A one-dimensional mixture of four Bose gases with contact repulsion

Spinless particles fill an infinite line, with ħ = 1, total density 1 and pair potentials λc δ(x − x′). We bound the ground-state energy per particle, E, at λ = 0.05, 0.1, 0.5 and 10.

Species | Density | Mass | c with A | c with B | c with C | c with D
A (boson) | 0.2 | 1 | 2 | 2 | 2 | 0
B (boson) | 0.1 | 2 | 2 | 3 | 5 | 0
C (boson) | 0.4 | 0.5 | 2 | 5 | 4 | 3
D (boson) | 0.3 | 1.25 | 0 | 0 | 3 | 3

Bounds on E and e(γ) are rounded outwards (lower ones down, upper ones up). Gaps come from the printed numbers.

A Lieb–Liniger gas of density n, inverse mass μ and coupling g has the energy density μn³e(γ)/2, with γ = g/(μn). Here e rises from γ at weak coupling to π²/3, and is enclosed from its integral equation, at the unrounded γ. The lowest state of any symmetry is bosonic, so this is a lower bound for any set of species that share μ and g. Split H into such pieces, where the μ's of those that hold a species add to at most its 1/mass, and the g's of those that hold a pair to at most its λc. The pieces' energies add to a lower bound.

λ | Piece | n | μ | g | γ | e(γ) ≥ | Energy
0.05 | ABC | 0.7 | 0.45 | 0.073 | 0.232 | 0.1878 | 0.01449
0.05 | AB | 0.3 | 0.05 | 0.0244 | 1.63 | 0.9128 | 0.00062
0.05 | CD | 0.7 | 0.75 | 0.127 | 0.242 | 0.1951 | 0.02509
0.05 | A | 0.2 | 0.5 | 0.0026 | 0.0260 | 0.02426 | 0.00005
0.05 | D | 0.3 | 0.05 | 0.023 | 1.53 | 0.8757 | 0.00059
So E ≥ 0.0408. Unused coupling: AB 0.0026, AC 0.027, BB 0.0526, BC 0.177, CD 0.023.
0.1 | ABC | 0.7 | 0.5 | 0.16 | 0.457 | 0.3393 | 0.02909
0.1 | AC | 0.6 | 0.11 | 0.0034 | 0.0515 | 0.04672 | 0.00056
0.1 | CD | 0.7 | 0.74 | 0.2366 | 0.457 | 0.3391 | 0.04304
0.1 | A | 0.2 | 0.39 | 0.0366 | 0.469 | 0.3469 | 0.00054
0.1 | D | 0.3 | 0.06 | 0.0634 | 3.52 | 1.480 | 0.00120
So E ≥ 0.0744. Unused coupling: AB 0.04, AC 0.0366, BB 0.14, BC 0.34, CD 0.0634.
0.5 | ABC | 0.7 | 0.5 | 0.66 | 1.89 | 1.0099 | 0.08660
0.5 | AC | 0.6 | 0.5 | 0.29 | 0.967 | 0.62271 | 0.03363
0.5 | CD | 0.7 | 0.8 | 1.05 | 1.88 | 1.0060 | 0.13802
So E ≥ 0.2582. Unused coupling: AA 0.05, AB 0.34, AC 0.05, BB 0.84, BC 1.84, CD 0.45, DD 0.45.
10 | ABC | 0.7 | 0.5 | 12 | 34.3 | 2.938 | 0.2519
10 | AC | 0.6 | 0.5 | 8 | 26.7 | 2.849 | 0.1538
10 | CD | 0.7 | 0.8 | 18.6 | 33.2 | 2.928 | 0.4017
10 | C | 0.4 | 0.2 | 1.4 | 17.5 | 2.656 | 0.0170
So E ≥ 0.824. Unused coupling: AB 8, BB 18, BC 38, CD 11.4, DD 11.4.

From above, a group of species shares one Lieb–Liniger wavefunction, with μ averaged over its particles and g over its pairs. Groups that overlap are independent, and add the mean field λc n n′ for each two of their species. Separate domains divide the line; n is then the density inside one, and its energy is weighted by its share.

λ | Group | Domain (share) | n | μ | g | γ | e(γ) ≤ | Energy
0.05 | AB | 1 (0.46) | 15/23 | 5/6 | 19/180 | 0.194 | 0.1604 | 0.00853
0.05 | D | 1 (0.46) | 15/23 | 0.8 | 0.15 | 0.288 | 0.2275 | 0.01161
0.05 | C | 2 (0.54) | 20/27 | 2 | 0.2 | 0.135 | 0.1152 | 0.02528
So E ≤ 0.0455.
0.1 | AB | 1 (0.45) | 2/3 | 5/6 | 19/90 | 0.380 | 0.2899 | 0.01611
0.1 | D | 1 (0.45) | 2/3 | 0.8 | 0.3 | 0.563 | 0.4038 | 0.02154
0.1 | C | 2 (0.55) | 8/11 | 2 | 0.4 | 0.275 | 0.2187 | 0.04627
So E ≤ 0.0840.
0.5 | AB | 1 (0.45) | 2/3 | 5/6 | 19/18 | 1.90 | 1.0152 | 0.05640
0.5 | D | 1 (0.45) | 2/3 | 0.8 | 1.5 | 2.81 | 1.3019 | 0.06943
0.5 | C | 2 (0.55) | 8/11 | 2 | 2 | 1.38 | 0.81024 | 0.17142
So E ≤ 0.2973.
10 | AB | 1 (0.42) | 5/7 | 5/6 | 190/9 | 35.5 | 2.950 | 0.1881
10 | D | 1 (0.42) | 5/7 | 0.8 | 30 | 52.5 | 3.054 | 0.1870
10 | C | 2 (0.58) | 20/29 | 2 | 40 | 29.0 | 2.882 | 0.5483
So E ≤ 0.924.

Method | λ = 0.05 | λ = 0.1 | λ = 0.5 | λ = 10
E ≥, pieces of one species (0.03 s per λ) | 0.0194 | 0.0346 | 0.1064 | 0.242
E ≥, pieces of up to two species (0.08 s) | 0.0388 | 0.0707 | 0.2385 | 0.752
E ≥, pieces of up to three species (0.08 s) | 0.0408 | 0.0744 | 0.2582 | 0.824
E ≥, pieces of up to four species (0.09 s) | 0.0408 | 0.0744 | 0.2582 | 0.824
E ≤, all independent | 0.0575 | 0.1107 | 0.4865 | 7.843
E ≤, one group | 0.0555 | 0.1047 | 0.4074 | 1.753
E ≤, all apart | 0.0671 | 0.1253 | 0.4644 | 1.694
E ≤, best grouping | 0.0455 | 0.0840 | 0.2973 | 0.924
best gap/upper bound | 10% | 11% | 13% | 11%